Moment hierarchy for the spin-1/2 Heisenberg model on the simplex-decorated kagome lattice, J = (1, 1, 1, 1)

Spins 1/2 sit on the infinite kagome lattice with every site replaced by a fully connected group of sites, one for each of its bonds. Its 2D cell has twelve sites (A1 to A12), and A6(−1,1) is A6 shifted by (−1,1) cells. Each cell's 24 bonds form four symmetry classes:
class 1, J₁ = 1: A1–A3, A2–A5, A4–A8, A6–A12, A7–A10, A9–A11 (making dimers)
class 2, J₂ = 1: A1–A5, A2–A3, A4–A6, A7–A9, A8–A12, A10–A11 (making dimers)
class 3, J₃ = 1: A1–A2, A3–A5, A4–A12, A6–A8, A7–A11, A9–A10 (making dimers)
class 4, J₄ = 1: A1–A7, A2–A6(−1,1), A3–A4, A5–A9(0,1), A8–A10, A11–A12(−1,0) (making dimers)
H = Σ J Sᵢ·Sⱼ counts each bond once, with ħ = 1. Bound the ground-state energy per site, e.

Bounds and proved ranges are rounded outwards (lower ends down, upper ends up), and a tiny safety margin can shift even round values. Gaps and percentages come from the printed numbers.

Let c₁, c₂, c₃, c₄ be the means of ⟨S·S⟩ over each class. Then e = 0.5 c₁ + 0.5 c₂ + 0.5 c₃ + 0.5 c₄. Squares give a first bound. Their four-spin terms cancel by S×S = iS, and an unbonded pair is given its extreme S·S.
Let S be A1's spin, and L₁ the spin of A3, L₂ the spin of A5, L₃ the spin of A2 and L₄ the spin of A7. For U = −2.02 S − 0.37 L₁ − 0.37 L₂ − 0.37 L₃ − 0.52 L₄ + iS×(0.77 L₁ + 0.77 L₂ + 0.77 L₃ + L₄) and V = 1.01 + S·(0.77 L₁ + 0.77 L₂ + 0.77 L₃ + L₄),
  0 ≤ U†·U + V² = 4.0804 + 4.9983 S·L₁ + 4.9983 S·L₂ + 4.9983 S·L₃ + 6.1208 S·L₄ + 0.581575 L₁² + 1.16315 L₁·L₂ + 1.16315 L₁·L₃ + 1.5398 L₁·L₄ + 0.581575 L₂² + 1.16315 L₂·L₃ + 1.5398 L₂·L₄ + 0.581575 L₃² + 1.5398 L₃·L₄ + 1.0204 L₄².
On average S·L₁ = c₁, S·L₂ = c₂, S·L₃ = c₃, S·L₄ = c₄, L₁² = 0.75, L₁·L₂ = c₃, L₁·L₃ = c₂, L₁·L₄ ≤ 0.25, L₂² = 0.75, L₂·L₃ = c₁, L₂·L₄ ≤ 0.25, L₃² = 0.75, L₃·L₄ ≤ 0.25 and L₄² = 0.75, so 6.16145 c₁ + 6.16145 c₂ + 6.16145 c₃ + 6.1208 c₄ ≥ −233891/32000.
Multiplying by 0.08115 gives e ≥ −0.59314 + R, with the remainder R = −0.000002 c₁ − 0.000002 c₂ − 0.000002 c₃ + 0.0033 c₄ (rounded away from zero). Since c₁ ≤ 1/4, c₂ ≤ 1/4, c₃ ≤ 1/4 and c₄ ≥ −3/4, R ≥ −0.00248. So e ≥ −0.5957.

Any state bounds e from above. These repeat a unit along the given cell vectors, perhaps with commuting or disjoint gates on top, so that interval arithmetic can evaluate them on the infinite lattice.
optimized unit | repeated by | e ≤
twelve unentangled spins | (1,0) (0,1) | −0.25 + 10⁻⁶
twelve spins with 24 commuting gates exp(−iθSᶻSᶻ), one a bond, in local axes | (1,0) (0,1) | −0.4203
one 12-site cluster | (1,0) (0,1) | −0.4261
two 12-site clusters joined by six 4-site gates | (1,0) (1,−2) | −0.4625

The matrix ⟨P†Q⟩ over any list of operators is positive semidefinite in every state. A ground state averaged over symmetries keeps its energy, so entries can be equated under translations and 12 point operations, and many vanish or coincide by spin symmetries and time reversal. Optimizing over the remaining entries, or moments, is a semidefinite program, whose dual certificate is verified in interval arithmetic. The list is centred on A1, with 1 included, and reach is the sum of an operator's sites' distances from the centre, in bonds. For example, with A1, A3, A5 as sites 0 to 2, the matrix's real part, summed over components, includes
P \ Q | S₀ | S₁ | S₂ | iS₀×S₁ | iS₀×S₂
S₀ | 3/4 | c₁ | c₂ | −c₁ | −c₂
S₁ | c₁ | 3/4 | c₃ | c₁ | 0
S₂ | c₂ | c₃ | 3/4 | 0 | c₂
iS₀×S₁ | −c₁ | c₁ | 0 | 3/8 − (1/2)c₁ | (1/2)c₃
iS₀×S₂ | −c₂ | 0 | c₂ | (1/2)c₃ | 3/8 − (1/2)c₂

rung | operators added (how many) | moments | e ≥ | relative gap to −0.4625 | uncertified c₁, c₂, c₃, c₄ | seconds
1 | Sᵢ to reach 1 (5) | 7 | −0.7501 | 62% | −0.25, −0.25, −0.25, −0.75 | <0.1
2 | Sᵢ to reach 4 (34) | 84 | −0.7501 | 62% | −0.32, −0.22, −0.21, −0.75 | <0.1
3 | Sᵢ·Sⱼ on bonds to reach 6 (38) | 209 | −0.6079 | 31% | −0.22, −0.18, −0.20, −0.61 | <0.1
4 | Sᵢ×Sⱼ on bonds to reach 6 (38) | 453 | −0.5097 | 10% | −0.19, −0.16, −0.15, −0.51 | 0.1
5 | rank-2 SᵢSⱼ on bonds to reach 6 (38) | 453 | −0.5097 | 10% | −0.19, −0.16, −0.15, −0.51 | 0.1
6 | products of spins two steps apart to reach 3 (45) | 924 | −0.5091 | 10% | −0.19, −0.16, −0.16, −0.51 | 0.5
7 | three-spin products to reach 3 (52) | 1320 | −0.4994 | 8.0% | −0.16, −0.15, −0.15, −0.54 | 1
8 | Sᵢ·Sⱼ on bonds to reach 10 (100); Sᵢ×Sⱼ on bonds to reach 10 (100); rank-2 SᵢSⱼ on bonds to reach 10 (100); products of spins two steps apart to reach 4 (84); three-spin products to reach 5 (88) | 4338 | −0.4957 | 7.2% | −0.19, −0.13, −0.13, −0.54 | 23
Rank 2 is the symmetric traceless part of the tensor product, and pairs two steps apart get all three products. Three-spin products live on connected triples, as Sᵢ(Sⱼ·Sₖ) and Sᵢ·(Sⱼ×Sₖ). The levels of a two-arm star require c₁ + c₄ ≥ −1, but rung 2 has −1.07. Rung 3 has −0.83.

Starting from rung 7's −0.4994, each group of operators is either dropped or extended by one shell, and the extensions' gains were used to choose rung 8:
operators | e ≥ if dropped | next reach (how many) | moments | e ≥ if extended
Sᵢ | −0.5008 | 5 (56) | 1665 | −0.4993
Sᵢ·Sⱼ on bonds | −0.4996 | 7 (50) | 1472 | −0.4986
Sᵢ×Sⱼ on bonds | −0.5013 | 7 (50) | 1624 | −0.4967
rank-2 SᵢSⱼ on bonds | −0.4994 | 7 (50) | 1776 | −0.4994
products of spins two steps apart | −0.4997 | 4 (84) | 1647 | −0.4992
three-spin products | −0.5091 | 4 (76) | 1731 | −0.4985
Dropping three-spin products costs most, 0.0097 or 26% of that rung's gap. Of the extensions that were run, that of Sᵢ×Sⱼ on bonds gains most, 0.0027 or 7.3% of that rung's gap. Adding Sᵢ·Sⱼ on bonds gained 0.1422 at first, but only 0.0002 of that is lost by dropping them now.

Rung 8 raises the −0.5957 worked out above to −0.4957, with a separate certificate that isn't printed. So −0.4957 ≤ e ≤ −0.4625, which is 0.2125 to 0.2457 below the unentangled state's −0.25. Diagonalizing 12 sites with periods (1,0) (0,1) gives an uncertified −0.5135, which the lower bound rules out for the infinite lattice. Minimizing and maximizing a mean under rung 7 and e ≤ −0.4625 bounds it too.
symmetry-averaged mean | rung 8, uncertified | best trial state | proved range
c₁ | −0.187 | −0.261 | −0.598 to 0.194
c₂ | −0.132 | −0.060 | −0.579 to 0.221
c₃ | −0.132 | −0.060 | not run
c₄ | −0.540 | −0.544 | −0.705 to −0.266
S·S on A1–A4 (2 steps) | 0.106 | not run | −0.150 to 0.239
S·S on A1–A11 (2 steps) | 0.078 | not run | −0.198 to 0.231
S·S on A1–A8 (3 steps) | −0.117 | not run | −0.357 to 0.225
S·S on A1–A12 (3 steps) | 0.003 | not run | not run
S·S on A1–A6(−1,0) (4 steps) | −0.001 | not run | not run

At other values of J₂, rung 7 and a state with commuting gates, its repeating unit and angles chosen afresh for each row, give these bounds, beside the rung's uncertified means:
J₂ | e ≥ | e ≤ | relative gap | c₁ | c₂ | c₃ | c₄ | S·S on A1–A4
0.25 | −0.5461 | −0.4922 | 11% | −0.39 | 0.21 | −0.38 | −0.37 | 0.18
0.5 | −0.5212 | −0.4665 | 12% | −0.37 | 0.19 | −0.36 | −0.40 | 0.18
0.75 | −0.5007 | −0.4423 | 13% | −0.32 | 0.13 | −0.31 | −0.46 | 0.16
1.25 | −0.5390 | −0.4718 | 14% | −0.05 | −0.46 | −0.05 | −0.40 | 0.03
1.5 | −0.6086 | −0.5624 | 8.2% | −0.01 | −0.63 | −0.01 | −0.25 | 0.01
2 | −0.7789 | −0.7499 | 3.9% | −0.001 | −0.71 | −0.001 | −0.13 | 0.001